The occupation of 2πu in CdH₂ from density matrices under an energy cap

CdH₂ is linear, in the order H–Cd–H along z. It has Cd–H = 1.68 Å. Ĥ is the Coulomb Hamiltonian of 4 electrons (18 more are frozen) in 8 orbitals: 3σg² 2σu² of Hartree–Fock (RHF) in def2-TZVP (whose core potential replaces a further 28 electrons, not counted in the labels), and the span of their 6 most occupied MP2 natural virtuals. Its rounded integrals define a finite-basis problem, not the continuum one. Energies are in mEh, with totals counted from E(RHF) = −167.988 Eh. The Fock levels are 3σg −438, 2σu −386, 2πu 287, 4σg 335, 3σu 612, 5σg 637 and 4σu 708. Percentages are uncertified weights of vectors in excitations i → a of the RHF determinant (only the largest are listed).

ψ is the lowest of 82 ¹Ag states (in D₂h), and A is the occupation of 2πu, the number of electrons in that shell. Operators are projected on these states. Enclose ⟨A⟩ in ψ by semidefinite programs over the 280 elements of the one- and two-electron density matrices, given the electron number N, the spin S and an upper bound U on the energy. Bounds are rounded outwards. Widths are taken from the printed bounds; other table entries, intermediate steps and diagnostics use unrounded values.

The one-electron matrix of A has the rounded eigenvalues 0 (×6), 1 (×2). Filling the unrounded ones from either end with 2 pairs gives A₋ = 0 ≤ A ≤ A₊ = 4. Every state has ⟨O†O⟩ ≥ 0 for O ~ aa (D), a†a† (Q) and a†a (G), and ⟨O†O + OO†⟩ ≥ 0 for aaa (T1) and a†aa (T2). For O ~ a†a that keep its spin and spatial symmetry, the eigenstate ψ also obeys 6 Brillouin equations ⟨[Ĥ, O]⟩ = 0 (B) and, being the lowest, stability, ⟨[O†, [Ĥ, O]]⟩ ≥ 0 (St). So ⟨A⟩ lies between the extremes of A over all density matrices that pass these tests and have ⟨Ĥ⟩ ≤ U; no gap is needed. With U = −38.60, from full CI, verified dual solutions give these intervals, whose widths are in units of 0.00924, the distance from RHF's 0 to the uncertified true 0.00924:
conditions | largest block | seconds | energy ≥ | ⟨A⟩ | width
D and occupations ≤ 2 | 14 | 0.16 | −620 | [A₋, 0.98] | 110
DQ | 14 | 0.23 | −58 | [A₋, 0.13] | 14
DQG | 20 | 0.53 | −39.9 | [0.003, 0.025] | 2.4
DQG + B | 20 | 0.54 | −39.9 | [0.003, 0.025] | 2.4
DQG + T1 + T2 | 126 | 12 | −38.625 | [0.0079, 0.0107] | 0.30
DQG + T1 + T2 + B | 126 | 12 | −38.625 | [0.0079, 0.0107] | 0.30

B removes under 3% of the DQG width. It cannot raise the energy bound, since the relaxed set is closed under orbital rotations. T1 and T2 take the distance from that bound to U from 1.3 to 0.025, for which a square-root law predicts a width of 0.022×√(0.025/1.3) ≈ 0.0031; it is 0.0028. Keeping occupations between 0 and 2, DQG + B gives [A₋, 0.17] without D, [0.003, 0.033] without Q and [A₋, 0.13] without G.

On states of this N and S, with the squares O†O sorted by O's spin, the DQG certificates read, with rounded multipliers, A − 0.003 ⪰ 0.00234(U − Ĥ) + squares, whose mean in ψ includes 48% from singlet D, 34% from singlet G and 9.3% from triplet G; and 0.025 − A ⪰ 0.00604(U − Ĥ) + squares, whose mean in ψ includes 39% from singlet D, 22% from singlet Q and 19% from singlet G. DQG's extreme one-electron density matrices (uncertified) differ most in:
element | of A | at the minimum | in ψ | at the maximum
3σg | 0 | 1.978 | 1.973 | 1.961
3σg–4σg | 0 | 0.007 | 0.009 | 0.018
2πu (one orbital) | 1 | 0.002 | 0.005 | 0.012
2σu | 0 | 1.960 | 1.961 | 1.953
The minimum has a violated doublet T2 condition, led by a†(2σu) a(3σg) a(4σg). The maximum has a violated doublet T2 condition, led by a†(2σu) a(3σg) a(4σg).

Looser caps give these intervals, beside the extremes over genuine states under the same cap:
cap U | all ¹Ag states (uncertified) | DQG | DQG + B | DQG + B + St
none | – | [A₋, A₊] | [A₋, A₊] | [A₋, A₊]
0 (RHF) | [0.00, 0.14] | [A₋, 0.16] | [A₋, 0.16] | [A₋, 0.16]
−37.8 (CISD) | [0.003, 0.018] | [0.001, 0.029] | [0.001, 0.029] | [0.001, 0.029]
−38.60 (full CI) | [0.0086, 0.0099] | [0.003, 0.025] | [0.003, 0.025] | [0.003, 0.025]